Magnetization steps of spins 3/2 on an 8-site fragment of the face-centred cubic lattice

All 8 sites have spin s = 3/2. H = Σ J Sᵢ·Sⱼ over 13 bonds:
J = 1 on 1–3, 2–4, 3–4, 3–5, 3–6, 4–5, 4–6, 5–6, 5–7, 5–8, 6–7, 6–8, 7–8
Bound the lowest energy E(S) of each total spin. With M the total Sᶻ, which M are provably the ground state's in H − hM?

Bounds on E(S) are rounded outwards (lower ones down, upper ones up), and the largest ε is rounded up. Gaps, steps and percentages come from the printed numbers.

The polarized state has E(12) = 13×2.25 = 29.25. A magnon Σ uᵢS⁻ᵢ lowers this by ε if εuᵢ = Σⱼ J sⱼ(uᵢ − uⱼ). Here Σⱼ J sⱼ is 1.5 on {1,2}, 6 on {3,4}, 7.5 on {5,6} and 4.5 on {7,8}, which leads to ε(ε − 6)(ε − 9)(ε² − 9ε + 9)(ε³ − 15ε² + (117/2)ε − 54) = 0. The largest ε is the top root of ε³ − 15ε² + (117/2)ε − 54, just under 9.3738. With each spin split into 2s spins 1/2, magnons are bosons whose hard cores and SᶻSᶻ repulsion (J > 0) only raise the energy, so E(12 − k) ≥ 29.25 − 9.3738k, and ε is the saturation field.

For S = 6, split H − 3.5M into solvable pieces, whose minima add up to a lower bound. S(A) sums the spins on the sites A, and a ⊗ b → c gives the sizes of two spins and of their sum. M′ is a piece's own M:
  S₁·S₃ − 2.25M′ is least at 3/2 ⊗ 3/2 → 2: −0.75 − 2.25×2 = −5.25; likewise S₂·S₄
  0.25 S(5,7,8)² − 1.25M′ is least at spin 3/2: 0.25×3.75 − 1.25×(3/2) = −0.9375; likewise S(6,7,8)²
  0.5 S(3,4,5,6)² − 1.25M′ is least at spin 1: 0.5×2 − 1.25×1 = −0.25
  0.5 S(5,6)·S(7,8) − M′ is least at 3 ⊗ 3 → 1: 0.5×(−11) − 1×1 = −6.5
Bonds in several pieces get their full J: 2×0.5 = 1 on 5–7, 7–8 (and bonds equivalent by symmetry). The pieces' fields total 2.25 on 1, 2; 2.25 + 1.25 = 3.5 on 3, 4; 2×1.25 + 1 = 3.5 on 5, 6, 7, 8. The field missing on single spins costs at most 2×1.25×(3/2) = 3.75. Subtract the squares' s(s+1) terms, 13.125. The sum is −2×5.25 − 2×0.9375 − 0.25 − 6.5 − 3.75 − 13.125 = −36, so at M = S, E(S) ≥ −36 + 3.5S.

A moment bound minimizes ⟨H⟩ requiring only ⟨O†O⟩ ≥ 0 for spin polynomials O of a given degree (at degree 3, scalars and vectors on connected sites), and that S² acts as S(S+1) in the moments used. From degree 2 it also uses two facts about a sector's lowest state: ⟨[H, Sᵢ·Sⱼ×Sₖ]⟩ = 0, and ⟨[O, [H, O]]⟩ ≥ 0 for O = Σ c Sᵢ·Sⱼ. At S = 6 the sizes are 11 (<0.1 s), 117 (0.1 s) and 401 (0.4 s) moments. Certified bounds on E(S), with the pieces retuned for each S:
S | multiplets | magnons ≥ | pieces ≥ | degree 1 ≥ | degree 2 ≥ | degree 3 ≥ | trial ≤
11 | 7 | 19.876 | 18.964 | 8.559 | 19.857 | 19.876 | 19.877
10 | 28 | 10.502 | 9.641 | 1.126 | 11.485 | 11.524 | 11.526
9 | 84 | 1.128 | 1.934 | −5.230 | 4.141 | 4.202 | 4.205
8 | 202 | −8.246 | −4.608 | −10.499 | −2.168 | −2.078 | −2.072
7 | 406 | −17.619 | −10.417 | −14.727 | −7.427 | −7.295 | −7.282
6 | 700 | −26.993 | −14.950 | −18.057 | −11.618 | −11.415 | −11.381
5 | 1044 | −36.367 | −17.750 | −20.657 | −14.708 | −14.450 | −14.317
4 | 1351 | −45.741 | −19.750 | −22.659 | −16.994 | −16.743 | −16.627
3 | 1505 | −55.115 | −21.750 | −24.159 | −18.656 | −18.427 | −18.300
2 | 1400 | −64.488 | −22.750 | −25.228 | −19.819 | −19.608 | −19.516
1 | 1000 | −73.862 | −23.750 | −25.915 | −20.555 | −20.392 | −20.275
0 | 364 | −83.236 | −24.750 | −26.251 | −20.785 | −20.670 | −20.665

Relative to the spectrum's width, about 29.25 + 20.665 = 49.915, the worst gaps to the trial energies are 125% for magnons (at S = 0), 8.2% for pieces (at S = 0), 23% for degree 1 (at S = 11), 0.78% for degree 2 (at S = 5) and 0.27% for degree 3 (at S = 5).

M = S is lowest wherever its trial energy − hS is below the lower bound − hS′ of every other spin S′. That proves these steps below saturation:
  M = 0 between h = 0 and −20.392 + 20.665 = 0.273
  M = 1 between h = −20.275 + 20.67 = 0.395 and −19.608 + 20.275 = 0.667
  M = 2 between h = −19.516 + 20.392 = 0.876 and −18.427 + 19.516 = 1.089
  M = 3 between h = −18.3 + 19.608 = 1.308 and −16.743 + 18.3 = 1.557
  M = 4 between h = −16.627 + 18.427 = 1.8 and −14.45 + 16.627 = 2.177
  M = 5 between h = −14.317 + 16.743 = 2.426 and −11.415 + 14.317 = 2.902
  M = 6 between h = −11.381 + 14.45 = 3.069 and −7.295 + 11.381 = 4.086
  M = 7 between h = −7.282 + 11.415 = 4.133 and −2.078 + 7.282 = 5.204
  M = 8 between h = −2.072 + 7.295 = 5.223 and 4.202 + 2.072 = 6.274
  M = 9 between h = 4.205 + 2.078 = 6.283 and 11.524 − 4.205 = 7.319
  M = 10 between h = 11.526 − 4.202 = 7.324 and 19.876 − 11.526 = 8.35
  M = 11 between h = 19.877 − 11.524 = 8.353 and 29.25 − 19.877 = 9.373
The widest of these, at 7/12 of the full M, spans 11% of the saturation field.